Ground-state conditions on ⟨ZZ⟩ for the transverse-field Ising antiferromagnet on a partly triangle-decorated lonsdaleite lattice, J = (1, 0.5, 0.3), h = 1.5

Spins 1/2 with Pauli matrices X, Y, Z sit on the infinite lonsdaleite lattice with an extra site joined to both ends of each bond of one kind. Its 3D cell has six sites (A1 to A4, B1, B2), and A2(−1,0,0) is A2 shifted by (−1,0,0) cells. Each cell's twelve bonds form three symmetry classes:
class 1, J₁ = 1: A1–A2, A1–A2(−1,0,0), A1–A2(0,1,0), A3–A4(0,0,−1), A3–A4(1,0,−1), A3–A4(0,−1,−1) (original bonds, making sheets)
class 2, J₂ = 0.5: A1–A4, A2–A3 (original bonds, making dimers)
class 3, J₃ = 0.3: A1–B1, A2–B2, A3–B2, A4–B1 (making three-site paths)
H = Σ J ZᵢZⱼ − h Σ Xᵢ counts each bond once, with h = 1.5. Bound z₃, the mean of ⟨ZZ⟩ over the class-3 bonds, from both sides, for every periodic state that has the least energy per site, e.

Bounds and ranges are rounded outwards (lower ends down, upper ends up). Widths and percentages come from the printed numbers.

Let z₁, z₂, z₃ be the means of ⟨ZZ⟩ over each class and x(A), x(B) those of ⟨X⟩ over each letter's sites. Then e = z₁ + (1/6)z₂ + 0.2 z₃ − x(A) − 0.5 x(B). A ground state is stationary, ⟨[H, O]⟩ = 0 for any local O. It is also stable, ⟨P†[H, P]⟩ ≥ 0, as no local operator P can lower its energy (Bratteli–Kishimoto–Robinson). Both conditions are linear in the state, so they survive averaging over symmetries.

Call A1 site 0 and its neighbours A2, A2(−1,0,0), A2(0,1,0), A4, B1 sites 1 to 5. Then
  [H, Z₀]/2i = 1.5 Y₀
  [H, Y₀]/2i = −1.5 Z₀ − X₀Z₁ − X₀Z₂ − X₀Z₃ − 0.5 X₀Z₄ − 0.3 X₀Z₅
For P = aZ₀ + ibY₀, stability reads a²(1.5 x(A)) + 2ab(1.5) + b²(1.5 x(A) − 3z₁ − 0.5 z₂ − 0.3 z₃) ≥ 0 for all real a and b. So x(A) > 0 and, since |⟨ZZ⟩| ≤ 1, the determinant gives 1.5 x(A)² + 3.8 x(A) ≥ 1.5. That alone proves x(A) ≥ 0.347.
Stationarity of Y₀Z₁, with equivalent strings merged, is
  −x(A) + 1.5 ⟨Y₀Y₁⟩ − 1.5 z₁ − 2⟨X₀Z₁Z₂⟩ − 0.5 ⟨X₀Z₁Z₄⟩ − 0.3 ⟨X₀Z₁Z₅⟩ = 0.

Any state bounds e from above. These repeat a unit along the given cell vectors, perhaps with commuting or disjoint gates on top, so that interval arithmetic can evaluate them on the infinite lattice.
optimized unit | repeated by | e ≤
six unentangled spins | (1,0,0) (0,1,0) (0,0,1) | −1.8809
six spins with 12 commuting gates exp(−iθSᶻSᶻ), one a bond, in local axes | (1,0,0) (0,1,0) (0,0,1) | −1.8857
one 16-site and two 1-site clusters | (2,1,0) (1,2,0) (0,0,1) | −1.8840
one 16-site and two 1-site clusters joined by three 4-site gates | (2,1,0) (1,2,0) (0,0,1) | −1.8853

The matrix ⟨P†Q⟩ over any list of operators is positive semidefinite in every state. A ground state averaged over symmetries keeps its energy, so entries can be equated under translations and 24 point operations, and many vanish or coincide by spin symmetries and time reversal. Optimizing over the remaining entries, or moments, is a semidefinite program, whose dual certificate is verified in interval arithmetic. Lists are centred on A1 and B1, with 1 included, and reach is the sum of an operator's sites' distances from the centre, in bonds. This positivity uses X, Y, Z to reach 2 (63+27); H's own bond strings to reach 4 (24+9); other Pauli strings on bonds to reach 2 (48+24); products of spins two steps apart to reach 2 (216+54). Stability uses X, Y, Z to reach 1 (18+9); bond strings to reach 2 (54+27). The equations come from those short products O of two listed operators whose commutator needs no new moment. Each row minimizes and maximizes z₃, and also e where no trial energy is assumed.
row | constraints | moments | equations | z₃ | width, of the possible 2 | e | seconds for z₃
1 | positivity, and e at most the unentangled state's | 1254 | 0 | −0.054 to 0.021 | 3.8% | ≥ −1.8894 | 3
2 | positivity, and e at most the best trial state's | 1254 | 0 | −0.040 to 0.009 | 2.5% | ≥ −1.8894 | 3
3 | positivity and stationarity, with no trial state | 1254 | 42 | −0.727 to 0.746 | 74% | −1.8891 to 1.9197 | 2
4 | row 3, and stability for P on one site | 1254 | 42 | −0.277 to −0.009 | 13% | −1.8891 to −1.5155 | 3
5 | row 3, and stability for sums of one-site operators | 1254 | 42 | −0.260 to −0.011 | 12% | −1.8891 to −1.5897 | 3
6 | row 5, with bond strings in those sums | 1342 | 71 | −0.232 to −0.012 | 11% | −1.8891 to −1.6493 | 5
7 | row 6 without stationarity | 1342 | 0 | −0.237 to −0.012 | 11% | −1.8893 to −1.6440 | 4
8 | row 6, and e at most the best trial state's | 1342 | 71 | −0.019 to −0.012 | 0.35% | ≥ −1.8891 | 5
9 | row 8 with longer lists | 3566 | 444 | −0.017 to −0.012* | 0.25% | ≥ −1.8883 | 67

A * marks a valid bound from a solve that stopped short. Row 9 takes products of spins two steps apart to reach 3 (243+108); three-spin products to reach 2 (270+27) for positivity and X, Y, Z to reach 3 (165+99) for stability. The trial energy alone (row 2) leaves a window of 0.049, stability and stationarity alone (row 6) leave 0.22, and together (row 8) they leave 0.007. With no wavefunction at all, the conditions prove e ≤ −1.6493, which is weaker than even the unentangled state.

The rows' certificates aren't printed. Row 9 gives the best lower bound on e, and a trial state the best upper one. So −1.8883 ≤ e ≤ −1.8857, which is 0.0048 to 0.0074 below the unentangled state's −1.8809.
The result is −0.017 ≤ z₃ ≤ −0.012, from row 9. The unentangled state has 0.000, which is ruled out, and the best trial state has −0.012. Row 8 also bounds other symmetry-averaged means:
mean | proved range
z₁ | −0.806 to −0.782
z₂ | −0.800 to −0.755
x(A) | 0.446 to 0.473
ZZ on A1–B2 (2 steps apart) | 0.000 to 0.007
ZZ on A1–A3 (2 steps apart) | 0.751 to 0.798
ZZ on A1–A4(0,0,−1) (3 steps apart) | −0.810 to −0.738

At other fields, row 6 needs no trial state to give:
h | z₃ | e | width of e's range, relative to its lower end
0.5 | −0.750 to −0.001 | −1.3574 to −0.7041 | 48%
1 | −0.447 to −0.005 | −1.5972 to −1.1787 | 26%
2 | −0.107 to −0.021 | −2.2380 to −2.1247 | 5.1%
2.5 | −0.064 to −0.031 | −2.6478 to −2.6059 | 1.6%
3.5 | −0.041 to −0.037 | −3.5871 to −3.5804 | 0.19%